Inner projections for two anyons with statistics parameter 1/5 in a trap, with van der Waals repulsion

Two anyons in a plane gain the phase exp(iπα), α = 1/5, on exchange, and their wavefunction vanishes at contact. They have H = ½(p₁² + p₂² + r₁² + r₂²) + V in oscillator units, with V = 50/r⁶ at distance r. E is the lowest level with relative angular momentum −2 + α and an unexcited centre of mass.

Bounds are rounded outwards (lower ones down, upper ones up). Gaps come from the printed numbers.

Write the state as f(r) times the free r^(9/5) exp(−r²/4). On f, H = 19/5 + K + V, and means ⟨…⟩ have the weight r^(23/5) exp(−r²/2). Here Krᵏ = k rᵏ − k(k + 18/5) rᵏ⁻², so Kr = −(23/5)/r + r and Kr² = −56/5 + 2r². Its levels are 0, 2, 4, … ⟨Krᵏ⟩ = 0 and ⟨r⟩ = μ = √2 Γ(33/10)/Γ(14/5) ≈ 2.263629 give ⟨r⁻¹⟩ = (5/23)μ, ⟨r²⟩ = 28/5, ⟨r³⟩ = (33/5)μ, ⟨r⁴⟩ = 1064/25, ⟨r⁵⟩ = (1419/25)μ, ⟨r⁶⟩ = 51072/125, ⟨r⁷⟩ = (75207/125)μ, ⟨r⁸⟩ = 2962176/625, ⟨r⁹⟩ = (4738041/625)μ and ⟨r¹⁰⟩ = 201427968/3125.

Schwarz's inequality gives V ≥ |g⟩⟨g|/⟨g²/V⟩ for any g. Choosing g = (K − ε)f makes this weaker repulsion solvable: it lifts as many of K's levels above ε as the quadratic form G = ⟨fg⟩ + ⟨g²/V⟩ has negative directions. Try f = 1, with Kf = 0 and 1/V = r⁶/50:
⟨r⁶f²⟩ = ⟨r⁶⟩ = 51072/125.
So G = (25536/3125)ε² − ε, negative from 0 to 0.122. Hence E − 19/5 ≥ 0.122.

At ε = 0.71, one level must be lifted:
f = 1 − 1.3r + 0.075r²
g = 5.98/r − 1.55 − 0.377r + 0.09675r²
⟨fg⟩ ≈ ⟨5.98/r − 9.324 + 2.0865r + 0.4706r² − 0.15405r³ + 0.00725625r⁴⟩ ≈ −1.01553
⟨g²/V⟩ ≈ ⟨0.715208r⁴ − 0.37076r⁵ − 0.0421284r⁶ + 0.0465166r⁷ − 0.00315592r⁸ − 0.00145899r⁹ + 0.00018721125r¹⁰⟩ ≈ 1.01517.
G ≈ −0.00036 < 0, so E − 19/5 ≥ 0.71. Bazley's projection on 1, 2, 4, 8 and 16 of K's eigenfunctions gives 0.122, 0.305, 0.610, 0.7377 and 0.7422.

Building f from the first n of 1, r, r², …, with Rayleigh–Ritz in r, r², r³, …, encloses E − 19/5. Gaps are relative to V's shift of this level, about 0.747.
n | lower | upper | gap | time
2 | 0.53 | 0.85 | 43% | 9 ms
3 | 0.710 | 0.786 | 10% | 10 ms
4 | 0.725 | 0.784 | 7.9% | 20 ms
6 | 0.734 | 0.753 | 2.5% | 20 ms
8 | 0.7447 | 0.7506 | 0.79% | 30 ms
12 | 0.7461 | 0.7472 | 0.15% | 60 ms
16 | 0.74649 | 0.74670 | 0.028% | 0.10 s
24 | 0.746613 | 0.746626 | 0.0017% | 0.23 s
So 4.546613 ≤ E ≤ 4.546626.